A one-dimensional cluster ABC with contact forces

The real line holds one particle A of mass 1, one particle B of mass 9 and a fixed centre C. H = Σpᵢ²/2mᵢ + Σgᵢⱼδ(xᵢ − xⱼ) over three pairs (ħ = 1), where g(AB) = −1, g(AC) = −3 and g(BC) = −3. Is ABC stable, and where is the bottom E of its spectrum?

Decimal bounds, including those on the margin of stability, are rounded outwards (lower ones down, upper ones up). Percentages come from the printed bounds.

A pair of reduced mass μ has the cusp exp(−κ|x|), with κ = −μg: κ(AB) = 1 × 9/10 = 9/10, κ(AC) = 3 × 1 = 3 and κ(BC) = 3 × 9 = 27. So AB is bound at −½ × 9/10 × 1 = −9/20, AC is bound at −½ × 3 × 3 = −9/2 and BC is bound at −½ × 27 × 3 = −81/2.

Share each particle's kinetic energy equally among its attractive pairs (two for A, two for B), which then have reduced masses μ(AB) = 9/5, μ(AC) = 2 and μ(BC) = 18. That gives E ≥ −Σμg²/2 = −909/10 = −90.9000.

Barta: E is at least the least Hψ/ψ of any positive ψ. The product ψ of the three cusps cancels every δ, and decays in each gap at the rate a = Σκ of the pairs spanning it. With vᵢ = −∂ᵢ ln ψ/mᵢ, the three orderings up to reflection have
ordering | a | v | Hψ/ψ = −Σ½mv² | probability
ABC | 39/10, 30 | −39/10, −29/10, 0 | −1521/200 − 7569/200 = −909/20 | 93/206
ACB | 39/10, 279/10 | −39/10, 0, 31/10 | −1521/200 − 8649/200 = −1017/20 | 50/103
BAC | 279/10, 30 | −31/10, −21/10, 0 | −8649/200 − 441/200 = −909/20 | 13/206
The least value, in ACB, proves E ≥ −1017/20 = −50.8500. The probabilities go as 1/Πa, and averaging gives E ≤ −99027/2060 ≤ −48.0713.

The v need not be a gradient. Squaring ∂ᵢ + mᵢvᵢ proves E ≥ −max Σ½mv² whenever the separation speeds of two neighbours, before and after their exchange, add up to at least −2g: 2 for AB, 6 for AC and 6 for BC. The centre C keeps v = 0. The optimum rounds to this, with v reversed and negated in mirror images.
ordering | v | Σ½mv²
ABC | −4, −2.98, 0 | 47.9618
ACB | −3.79, 0, 3.02 | 48.22385
BAC | −3.19, −2.21, 0 | 48.2345
In ACB, for instance, AC has 3.79 + 2.21 = 6 with CAB and CB has 3.02 + 2.98 = 6 with ABC. Hence E ≥ −48.2345.

For an upper bound, let the rate in a gap depend freely on the two groups that it separates: a = 3.9 for A–BC, 27.7 for B–AC and 30.3 for C–AB.
ordering | probability | v | Σ½mv² | contacts Σga
ABC | 0.4475 | −3.9, −44/15, 0 | 46.33 | −3.9 − 90.9 = −94.8
ACB | 0.4895 | −3.9, 0, 277/90 | 50.23 | −11.7 − 83.1 = −94.8
BAC | 0.0630 | −277/90, −2.6, 0 | 46.01 | −27.7 − 90.9 = −118.6
The unrounded entries give E ≤ −48.0819, and sums of 3, 8 and 24 such functions give −48.0885, −48.0957 and −48.0970 (0.52 s).

Against E ≤ −48.0970, relative gaps are 89% for shared kinetic energy, 5.7% for Barta and 0.026% for the unrounded v, whose bound is −48.1094 (10 ms). Uncertified, the optimum's multipliers (and the trial state) give probability 0.500 (0.495) to ACB, 0.439 (0.443) to ABC and 0.061 (0.062) to BAC, while ⟨δ⟩ is 3.52 (3.49) for AB, 3.79 (3.79) for AC and 27.11 (27.11) for BC.

Thresholds are −81/2 for A + BC, −9/2 for B + AC and −9/20 for C + AB. So ABC is stable, by at least 7.5970 and at most 7.6094, against A + BC.